Young-diagram inequalities for an SU(3) strip with two sites, three triangles and one pentagon per cell

For each n ∈ ℤ, the sites aₙ and bₙ have three states (colours), P swaps two sites, and

H = Σₙ [2 [P(aₙ, bₙ) + P(bₙ, bₙ₊₂)] + 3 [P(aₙ, aₙ₊₁) + P(aₙ, bₙ₊₁) + P(bₙ, aₙ₊₁)]].

Bound the ground-state energy per cell, e, in exact rationals.

Bounds and percentage ranges are rounded outwards (lower ends down, upper ends up), but values after ≈ are rounded to the nearest. The gap and percentages come from the printed bounds.

Averaged over n, let x = ⟨P(aₙ, bₙ)⟩, y = ⟨P(aₙ, aₙ₊₁)⟩, z = ⟨P(aₙ, bₙ₊₁) + P(bₙ, aₙ₊₁)⟩/2 and u = ⟨P(bₙ, bₙ₊₂)⟩, so that e = 2x + 3y + 6z + 2u. A block here is two groups of sites, with one coupling inside each and one between them. The sum P(A) of all swaps in a group equals Σ(column − row) over the boxes of its Young diagram, which has at most three rows and is written by row lengths. The swaps across are P(A; B) = P(A ∪ B) − P(A) − P(B), and α⊗β → γ gives the diagrams of A, B and A ∪ B. A block's lowest level, averaged over its images under the lattice's symmetries, is a linear inequality on the means, and a linear program combines these.

Single bonds give x ≥ −1, y ≥ −1, z ≥ −1 and u ≥ −1, so e ≥ −2 − 3 − 6 − 2 = −13. Such blocks of three gain nothing in x, y, z and u alone.

Blocks of four sites:
- P(a₁, a₂; b₁, b₂) is least for [11]⊗[2] → [211], at −2 + 1 − 1 = −2, tied with [2]⊗[11] → [211] and [2]⊗[2] → [22], so x + z ≥ −1 (the last optimum had −2).
- P(a₁, a₃; a₂, b₂) is least for [11]⊗[2] → [211], at −2 + 1 − 1 = −2, tied with [2]⊗[11] → [211] and [2]⊗[2] → [22], so y + z ≥ −1 (was −2).
- P(b₁, a₂, b₅; b₃) is least for [21]⊗[1] → [211], at −2 − 0 = −2, so z + 2u ≥ −2 (was −3).
Then e = 2(x + z) + 3(y + z) + (z + 2u) ≥ −2 − 3 − 2 = −7. An optimal point is x = −1/3, y = −1/3, z = −2/3, u = −2/3.

Blocks of up to five sites:
- P(b₁, a₃; a₂, b₃) is least for [11]⊗[2] → [211], at −2 + 1 − 1 = −2, tied with [2]⊗[11] → [211] and [2]⊗[2] → [22], so x + y + z + u ≥ −2.
- P(b₁, a₂, a₄, b₅; b₃) is least for [22]⊗[1] → [221], at −2 − 0 = −2, tied with [31]⊗[1] → [311], so z + u ≥ −1 (was −4/3).
Then e = (1/2)(x + y + z + u) + (3/2)(x + z) + (5/2)(y + z) + (3/2)(z + u) ≥ −1 − 3/2 − 5/2 − 3/2 = −13/2 = −6.5. An optimal point is x = −1/2, y = −1/2, z = −1/2, u = −1/2.

Blocks of up to six sites:
- P(a₁, b₁, b₂, a₃, b₃; a₂) is least for [32]⊗[1] → [321], at 0 − 2 = −2, tied with [41]⊗[1] → [411], so x + 2y + 2z ≥ −2 (was −5/2).
- P(b₁, a₂, a₃, a₄, b₅; b₃) is least for [32]⊗[1] → [321], at 0 − 2 = −2, tied with [41]⊗[1] → [411], so x + 2z + 2u ≥ −2 (was −5/2).
- 2P(b₁, b₃; a₂) − P(b₁, b₃) is least for [11]⊗[1] → [111], at 2(−3 + 1) − (−1) = −3, tied with [2]⊗[1] → [21], so 4z − u ≥ −3.
Then e = (9/10)(x + 2y + 2z) + (11/10)(x + 2z + 2u) + (6/5)(y + z) + (1/5)(4z − u) ≥ −9/5 − 11/5 − 6/5 − 3/5 = −29/5 = −5.8. An optimal point is x = 0, y = −1/5, z = −4/5, u = −1/5.

Bring in the uncoupled p = ⟨P(bₙ, bₙ₊₁)⟩, q = ⟨P(aₙ, bₙ₊₂) + P(bₙ, aₙ₊₂)⟩/2 and r = ⟨P(aₙ, aₙ₊₂)⟩, which must cancel in the end:
- 4P(a₁, b₁, b₂, a₃, b₃; a₂) + P(a₁, b₁, b₂, a₃, b₃) is least for [221]⊗[1] → [222], at 4(−3 + 2) + (−2) = −6, tied with [32]⊗[1] → [321], so 6x + 8y + 10z + u + 2p + 2q + r ≥ −6.
- −2P(a₁, b₁; a₃) + P(a₁, b₁) is least for [11]⊗[1] → [21], at −2(0 + 1) + (−1) = −3, tied with [2]⊗[1] → [3], so x − 2q − 2r ≥ −3.
- −2P(b₂, a₃; b₁) + P(b₂, a₃) is least for [11]⊗[1] → [21], at −2(0 + 1) + (−1) = −3, tied with [2]⊗[1] → [3], so z − 2p − 2q ≥ −3.
- 2P(a₁, a₃; b₂) − P(a₁, a₃) is least for [11]⊗[1] → [111], at 2(−3 + 1) − (−1) = −3, tied with [2]⊗[1] → [21], so 4z − r ≥ −3.
- −2P(b₁, b₃; b₂) + P(b₁, b₃) is least for [11]⊗[1] → [21], at −2(0 + 1) + (−1) = −3, tied with [2]⊗[1] → [3], so u − 4p ≥ −3.
Then e = (20/63)(6x + 8y + 10z + u + 2p + 2q + r) + (2/21)(x − 2q − 2r) + (29/63)(y + z) + (103/63)(z + u) + (2/9)(z − 2p − 2q) + (8/63)(4z − r) + (1/21)(u − 4p) ≥ −40/21 − 2/7 − 29/63 − 103/63 − 2/3 − 8/21 − 1/7 = −115/21 ≈ −5.4762. An optimal point is x = 1/42, y = −10/21, z = −11/21, u = −10/21, p = 53/84, q = 17/28, r = 19/21.

All two-group blocks of up to six among nine consecutive sites (ordered a₁, b₁, a₂, …), with 13 unknowns, give e ≥ −311/57 ≈ −5.4561 from 9 inequalities, a separate certificate that is not printed. The uncoupled p, q and r were picked with hindsight, by trying subsets of the means in this program's certificate.

From above, take products of antisymmetrized blocks. A swap is −1 inside one, and between blocks its mean is the chance of equal colours. Periods of 1, 2, 3 and 4 cells were searched.
- Single sites, repeated every four cells: give colour 1 to a₁, b₁, a₃, colour 2 to a₂, a₄, b₄ and colour 3 to b₂, b₃. Then x = (2×1 + 2×0)/4 = 1/2, y = 0, z = 0 and u = 0, so e ≤ 1.
- Pairs, repeated every three cells: antisymmetrize b₁a₂ in colours {1, 2}, b₂a₃ in colours {2, 3} and b₃a₄ in colours {1, 3}. Then x = 1/4, y = 1/4, z = (−3×1 + 3×1/4)/6 = −3/8 and u = 1/4, so e ≤ −1/2 = −0.5.
- Up to three sites, repeated every four cells: antisymmetrize a₁b₁a₂ in a singlet, b₂a₃b₄ in a singlet and b₃a₄ in colours {1, 2}. Then x = (−1 + 3×1/3)/4 = 0, y = (−1 + 3×1/3)/4 = 0, z = (−4×1 + 4×1/3)/8 = −1/3 and u = (3×1/3 − 1)/4 = 0, so e ≤ −2.

Numerically, weighted clusters of 9 sites certify e ≥ −4.635 (2 s), and a matrix-product state of bond dimension 32 certifies e ≤ −3.675 (4 s). The gap between the rational bounds −311/57 (from all two-group blocks) and −2 is 3.46, about 43% of the best upper bound's depth below the infinite-temperature energy of 13/3. By the numerical bounds, the rational lower bound's own error is 23 to 52% of that gap.

The matrix-product state has x = 0.047, y = −0.180, z = −0.483, u = −0.167, p = 0.387, q = 0.392 and r = 0.538 (uncertified).

With coupling J on the x and u bonds, e = Jx + 3y + 6z + Ju. Keep to coupled pairs. Other blocks then matter too:
- P(b₁, a₃, b₅; b₃) is least for [21]⊗[1] → [211], at −2 − 0 = −2, so x + 2u ≥ −2.

J | optimal x, y, z, u | e ≥
0 to 3 | 0, −1/5, −4/5, −1/5 | −27/5 − (1/5)J
3 to 12 | −1, −1/2, 0, −1/2 | −3/2 − (3/2)J